Three-index conditions on a few orbitals: the H₆²⁺ zigzag at 2.5 Å, (4e, 6o)

The 6 protons lie in order along a strip of equilateral triangles with the side 2.5 Å. H is the Coulomb Hamiltonian of 4 electrons in all 6 orbitals of STO-6G, taken as natural orbitals of the lowest ¹Ag. This finite model is defined by its integrals in double precision, and its lower bounds say nothing about the continuum.

Orbitals (C2h labels; main atomic weights):
1 (ag): σ; H3/H4 1s 49%, H2/H5 1s 35%
2 (bu): σ; H2/H5 1s 38%, H3/H4 1s 33%
3 (bu): σ*; H3/H4 1s 58%, H2/H5 1s 42%
4 (ag): σ*; H3/H4 1s 49%, H2/H5 1s 46%
5 (ag): σ*; H1/H6 1s 80%, H2/H5 1s 19%
6 (bu): σ*; H1/H6 1s 70%, H2/H5 1s 21%

The determinant Φ with occupations |220000⟩ lies at −1.5615 hartree. E is H's lowest singlet eigenvalue, in millihartree (mEh) from there, and −E will be called the correlation energy. On which orbitals must T1 and T2′ be imposed to mend the DQG lower bound?

Energy bounds are rounded outwards (lower ones down, upper ones up). The gaps and percentages that follow come from the printed numbers.

⟨H⟩ is linear in the one- and two-electron density matrices (the moments), so its minimum under conditions that every state obeys is a lower bound, here certified in interval arithmetic. The minimizing moments are called the optimum. With annihilators a, occupations n = a†a and their total N, ⟨B†B⟩ ≥ 0 for any linear combination B of monomials aa (D), a†a† (Q) or a†a (G). For aaa (T1) or a†aa (T2), the three-electron terms cancel in ⟨B†B + BB†⟩ ≥ 0. T2′ is ⟨B†B + CC†⟩ ≥ 0, where C is of type a†aa and B adds single annihilators to it. The moments are spin-invariant, and obey the sum rules ⟨X(N − 4)⟩ = ⟨XS_z⟩ = 0 for X = 1 or a†a.

Full CI (57 ¹Ag functions) gives a state Ψ with the leading weights |220000⟩ 0.537, |111100⟩ 0.171, |022000⟩ 0.051, |002200⟩ 0.048, |202000⟩ 0.045, |200200⟩ 0.043 and occupations 1.490, 1.449, 0.488, 0.438, 0.073, 0.063. With such a weight, Φ may lie well above the Hartree–Fock determinant, which would make relative gaps look smaller. Ψ proves E ≤ −299.403 and is numerically exact, so a lower bound's gap to that is its own slack. DQG gives E ≥ −308.58 in 0.04 s, a gap of 9.177 mEh, or 3.1% of the correlation energy.

Restricted to k orbitals, T1 and T2′ are matrices with one row for each operator, or k(2k² − k + 1) spin-adapted rows. The DQG optimum, with (uncertified) occupations 1.522, 1.375, 0.490, 0.379, 0.121, 0.114, violates them by over 10⁻⁵ on 0 of the 15 pairs, 7 of the 20 triples and 14 of the 15 quadruples of orbitals. An eigenvalue is the least value of a condition's mean square over B with coefficients of norm 1. Each line below adds the conditions on one of the most violated sets to DQG, or on all sets of a size at once, as separate matrices.
orbitals | rows | lowest eigenvalue | E ≥ | DQG gap closed
{2,3,4} | 48 | −0.032 | −308.43 | 1.6%
{1,4,5} | 48 | −0.011 | −308.54 | 0.4%
{1,2,3} | 48 | −0.0085 | −308.57 | 0.1%
{1,2,3,4} | 116 | −0.046 | −307.32 | 14%
{2,3,4,5} | 116 | −0.041 | −308.34 | 2.6%
{2,3,4,6} | 116 | −0.040 | −308.30 | 3.1%
{1,3,4,5} | 116 | −0.023 | −308.34 | 2.6%
all pairs | 210 | – | −308.58 | 0%
all triples | 960 | – | −308.42 | 1.7%
all quadruples | 1740 | – | −307.24 | 15%

Now grow the best of those quadruples, 1, 2 [σ] and 3, 4 [σ*], by adding each time the orbital that exposes the lowest eigenvalue. The DQG optimum violates T1 on the set. Take B₁ = a₄↑a₃↓a₃↑, B₂ = a₄↓a₄↑a₁↑, B₃ = a₃↓a₃↑a₁↑ and B₄ = a₃↑a₂↓a₁↑ (braces are anticommutators).
rounded mean of | Ψ | DQG
{B₁†, B₁} = n₃↑n₃↓n₄↑ + (1−n₃↑)(1−n₃↓)(1−n₄↑) = 1 − n₃↑ − n₃↓ − n₄↑ + n₃↑n₃↓ + n₃↑n₄↑ + n₃↓n₄↑ | 0.631 | 0.592
{B₂†, B₂} = n₁↑n₄↑n₄↓ + (1−n₁↑)(1−n₄↑)(1−n₄↓) | 0.118 | 0.125
{B₃†, B₃} = n₁↑n₃↑n₃↓ + (1−n₁↑)(1−n₃↑)(1−n₃↓) | 0.099 | 0.090
{B₄†, B₄} = n₁↑n₂↓n₃↑ + (1−n₁↑)(1−n₂↓)(1−n₃↑) | 0.105 | 0.077
{B₁†, B₂} = −[n₄↑ + (1−n₄↑)]a†₃↑a†₃↓a₄↓a₁↑ = −a†₃↑a†₃↓a₄↓a₁↑ | 0.005 | −0.006
{B₁†, B₃} = [n₃↑n₃↓ − (1−n₃↑)(1−n₃↓)]a†₄↑a₁↑ = −(1 − n₃↑ − n₃↓)a†₄↑a₁↑ | −0.002 | 0.019
{B₁†, B₄} = [n₃↑ + (1−n₃↑)]a†₃↓a†₄↑a₂↓a₁↑ = a†₃↓a†₄↑a₂↓a₁↑ | 0.203 | 0.156
{B₂†, B₃} = [n₁↑ + (1−n₁↑)]a†₄↑a†₄↓a₃↓a₃↑ = a†₄↑a†₄↓a₃↓a₃↑ | 0.089 | 0.097
{B₂†, B₄} = [n₁↑ + (1−n₁↑)]a†₄↑a†₄↓a₃↑a₂↓ = a†₄↑a†₄↓a₃↑a₂↓ | −0.006 | 0.029
{B₃†, B₄} = −[n₁↑n₃↑ − (1−n₁↑)(1−n₃↑)]a†₃↓a₂↓ = (1 − n₁↑ − n₃↑)a†₃↓a₂↓ | −0.009 | −0.019
For B = B₁ + 3B₂ − 3B₃ − 3B₄, the last column gives ⟨B†B + BB†⟩ = 0.592 + 9×0.125 + 9×0.090 + 9×0.077 − 6×0.006 − 6×0.019 − 6×0.156 − 18×0.097 − 18×0.029 − 18×0.019 = −0.476, against 0.697 in Ψ.
The DQG optimum violates T2′ on the set. Take B₁ = a†₄↓a₃↑a₂↑, B₂ = a†₃↓a₄↑a₂↑ and B₃ = a†₂↓a₄↑a₂↑.
rounded mean of | Ψ | DQG
{B₁†, B₁} = n₂↑n₃↑(1−n₄↓) + (1−n₂↑)(1−n₃↑)n₄↓ = n₄↓ + n₂↑n₃↑ − n₂↑n₄↓ − n₃↑n₄↓ | 0.100 | 0.120
{B₂†, B₂} = n₂↑(1−n₃↓)n₄↑ + (1−n₂↑)n₃↓(1−n₄↑) | 0.086 | 0.094
{B₃†, B₃} = n₂↑(1−n₂↓)n₄↑ + (1−n₂↑)n₂↓(1−n₄↑) | 0.098 | 0.059
{B₁†, B₂} = −[n₂↑ + (1−n₂↑)]a†₃↑a†₃↓a₄↓a₄↑ = −a†₃↑a†₃↓a₄↓a₄↑ | −0.089 | −0.097
{B₁†, B₃} = [n₂↑ + (1−n₂↑)]a†₂↓a†₃↑a₄↓a₄↑ = a†₂↓a†₃↑a₄↓a₄↑ | −0.006 | 0.029
{B₂†, B₃} = −[n₂↑n₄↑ − (1−n₂↑)(1−n₄↑)]a†₂↓a₃↓ = (1 − n₂↑ − n₄↑)a†₂↓a₃↓ | 0.010 | 0.027
For B = B₁ + B₂ − B₃, the last column gives ⟨B†B + BB†⟩ = 0.120 + 0.094 + 0.059 − 2×0.097 − 2×0.029 − 2×0.027 = −0.033, against 0.098 in Ψ. With 116 rows on {1,2,3,4} (0.06 s), E ≥ −307.32: 14% of the DQG gap is closed.

Adding orbital 5 or 6 would expose an eigenvalue of −0.030 or −0.025, so 5 [σ*] is next. The previous optimum violates T2′ on the enlarged set. Take B₁ = a†₄↓a₅↑a₂↑, B₂ = a†₂↓a₅↑a₁↑, B₃ = a†₅↓a₄↑a₂↑ and B₄ = a†₁↓a₂↑a₁↑, with {B₂†, B₃} = 0.
rounded mean of | Ψ | optimum
{B₁†, B₁} = n₂↑(1−n₄↓)n₅↑ + (1−n₂↑)n₄↓(1−n₅↑) = n₄↓ − n₂↑n₄↓ + n₂↑n₅↑ − n₄↓n₅↑ | 0.1470 | 0.1193
{B₂†, B₂} = n₁↑(1−n₂↓)n₅↑ + (1−n₁↑)n₂↓(1−n₅↑) | 0.0989 | 0.0982
{B₃†, B₃} = n₂↑n₄↑(1−n₅↓) + (1−n₂↑)(1−n₄↑)n₅↓ | 0.0993 | 0.0882
{B₄†, B₄} = n₁↑(1−n₁↓)n₂↑ + (1−n₁↑)n₁↓(1−n₂↑) | 0.0038 | 0.0175
{B₁†, B₂} = −[n₅↑ + (1−n₅↑)]a†₂↑a†₂↓a₄↓a₁↑ = −a†₂↑a†₂↓a₄↓a₁↑ | −0.0057 | −0.0004
{B₁†, B₃} = −[n₂↑ + (1−n₂↑)]a†₅↑a†₅↓a₄↓a₄↑ = −a†₅↑a†₅↓a₄↓a₄↑ | −0.0462 | −0.0417
{B₁†, B₄} = −[n₂↑ + (1−n₂↑)]a†₁↓a†₅↑a₄↓a₁↑ = −a†₁↓a†₅↑a₄↓a₁↑ | 0.0068 | 0.0230
{B₂†, B₄} = [n₁↑ + (1−n₁↑)]a†₁↓a†₅↑a₂↓a₂↑ = a†₁↓a†₅↑a₂↓a₂↑ | −0.0027 | −0.0144
{B₃†, B₄} = −[n₂↑ + (1−n₂↑)]a†₁↓a†₄↑a₅↓a₁↑ = −a†₁↓a†₄↑a₅↓a₁↑ | 0.0068 | 0.0230
For B = 2B₁ − B₂ + 2B₃ − 6B₄, the last column gives ⟨B†B + BB†⟩ = 4×0.1193 + 0.0982 + 4×0.0882 + 36×0.0175 + 4×0.0004 − 8×0.0417 − 24×0.0230 − 12×0.0144 − 24×0.0230 = −0.0506, against 0.5153 in Ψ. With 230 rows on {1,2,3,4,5} (0.1 s), E ≥ −305.31: 36% of the DQG gap is closed.

Orbital 6 [σ*] comes last. With 402 rows on {1,2,3,4,5,6} (0.4 s), E ≥ −299.946: 94% of the DQG gap is closed, and 0.543 mEh (0.18% of the correlation energy) is left.

Leaving one orbital out loses part of the full gain, from DQG to T1 and T2′ on all orbitals:
orbital | occupation in Ψ | E ≥ | share of the full gain lost
1 [σ] | 1.490 | −307.90 | 92%
2 [σ] | 1.449 | −307.45 | 87%
3 [σ*] | 0.488 | −308.07 | 94%
4 [σ*] | 0.438 | −307.83 | 91%
5 [σ*] | 0.073 | −305.47 | 64%
6 [σ*] | 0.063 | −305.31 | 62%